20 + 12 unequal charges on the sphere S² with the logarithmic repulsion −ln r

32 classical particles lie on the unit sphere in ℝ³: 20 of kind A with charge q = 1 and 12 of kind B with charge q = 2. A pair at chord distance r has the energy qq′ times −ln r. Enclose the lowest total energy E₀.

Bounds are rounded outwards (lower ones down, upper ones up). Unless stated otherwise, gaps come from the printed bounds.

With t = x·y = 1 − r²/2, two unit charges have f(t) = −½ ln(2 − 2t). The zonal polynomials of S² are P₁ = t, P₂ = (3t² − 1)/2, P₃ = (5t³ − 3t)/2, P₄ = (35t⁴ − 30t² + 3)/8, … By the addition theorem, Σ_ij z_i z_j P_k(t_ij) ≥ 0 for any weights z.

First take z = q. Then any h = Σ c_k P_k ≤ f with c₁, c₂, … ≥ 0 gives E₀ ≥ [1936c₀ − 68h(1)]/2, as Σq = 44 and Σq² = 68. That is the Delsarte–Yudin problem for M = 484/17 ≈ 28.471 equal particles. If their low multipoles vanished, a particle's partners would have Σ t^j = M⟨t^j⟩ − 1, with the uniform average ⟨t^j⟩, that is −1, 8.4902, −1, 4.6941, −1, 3.0672, … The best h of degree m touches f at the nodes t of their Gauss or Radau rule, with weights w, and proves 34 Σ w f. The table skips some m, and uses the unrounded t and w.
m | t (w) | f(t) | lower bound
1 | −0.036 (27.47) | −0.3645 | −340.4
2 | −1 (6.84), 0.283 (20.63) | −0.6931, −0.1803 | −287.7
3 | −0.596 (13.62), 0.514 (13.85) | −0.5802, 0.01409 | −262.2
4 | −1 (3.01), −0.324 (13.91), 0.617 (10.56) | −0.6931, −0.4869, 0.1336 | −253.20
5 | −0.788 (7.45), −0.057 (11.99), 0.690 (8.03) | −0.6371, −0.3741, 0.2396 | −248.37
8 | −1 (0.88), −0.779 (5.13), −0.314 (7.79), 0.259 (8.05), 0.754 (5.62) | −0.6931, −0.6345, −0.4830, −0.1970, 0.3539 | −245.59

A single h touches f at the same t for all pairs, whatever their charges. Instead give pairs of the kinds a and b their own h_ab = c_ab + Σ G_k[a, b] P_k ≤ f. If the matrices G_k are positive semidefinite, each multipole term T_k = ½ Σ_ij q_i q_j G_k[a_i, a_j] P_k(t_ij) is nonnegative, and E is a constant plus Σ_pairs qq′(f − h_ab) + Σ T_k. A certificate of degree 4, checked in interval arithmetic, is
h_AA = −0.23022 + 0.6647 P₁ + 0.2866 P₂ + 0.1373 P₃ + 0.0523 P₄
h_AB = −0.23128 + 0.6551 P₁ + 0.2742 P₂ + 0.1229 P₃ + 0.0419 P₄
h_BB = −0.23325 + 0.6457 P₁ + 0.2624 P₂ + 0.1104 P₃ + 0.0338 P₄
The G_k pass an exact positivity test, with determinants 4.1×10⁻⁵, 1.8×10⁻⁵, 5.4×10⁻⁵, 1.2×10⁻⁵. The constant is qq′c_ab for each pair, less ½q² Σ_k G_k[a, a] for each particle:
E₀ ≥ 190 × (−0.23022) + 480 × (−0.23128) + 264 × (−0.23325) − 10 × 1.1409 − 24 × 1.0523 = −252.9984.

Semidefinite programs give the best certificates. The middle columns are the dual optimum's nearest shell with at least 0.05 partners, as t (partners), and are uncertified.
degree | A around A | A around B | B around B | lower bound | seconds
1 | −0.01 (19) | −0.034 (20) | −0.059 (11) | −340.4 | 0.08
2 | 0.319 (14.84) | 0.286 (14.52) | 0.251 (8.54) | −287.6 | 0.1
4 | 0.666 (8.61) | 0.619 (6.43) | 0.57 (5.02) | −252.95 | 0.2
7 | 0.819 (4.65) | 0.746 (3.17) | 0.672 (3.59) | −245.151 | 0.2
10 | 0.84 (2.71) | 0.763 (4.36) | 0.669 (2.38) | −244.718 | 0.4
16 | 0.84 (2.81) | 0.767 (4.02) | 0.682 (2.34) | −244.6523 | 0.5
24 | 0.841 (2.45) | 0.767 (4.5) | 0.681 (1.96) | −244.6508 | 1.2

The best of 800 numerical descents (point group C1) has its nearest pairs in these ranges (up to four in a row).
pairs | t (partners) | energy of all such pairs
A around A | 0.87 to 0.77 (2.7), 0.68 to −0.99 (16.3) | −42.5846
A around B | 0.8 to 0.68 (4.08), 0.51 (0.08), 0.43 to 0.23 (3.75), 0.14 to 0.01 (1.67) | −126.2787
B around B | 0.7 to 0.66 (2.33), 0.31 to 0.09 (3), −0.03 to −0.09 (1.17), −0.22 to −0.31 (0.83) | −75.7183
So −244.6508 ≤ E₀ ≤ −244.5816. Relative to the correlation energy (the 64.18 saved over random positions), the gap is 1.6% with a single h of degree 8, and with matrices 149% at degree 1, 67% at 2, 13% at 4, 0.89% at 7, 0.21% at 10, 0.11% at 16 and 0.11% at 24.

From unrounded values, the last gap comes from f − h on AB pairs (25%), f − h on AA pairs (22%), T₉ (9%), T₁₁ (7%) and other terms, each no larger (37% in all). In the degree-24 certificate, the top eigenvectors of G₁, G₂, …, times the charges, weight a B 1.95, 1.86, 1.72, 1.53, 1.3, 1.01, 0.65, 0.21 times as much as an A, against the charge ratio 2.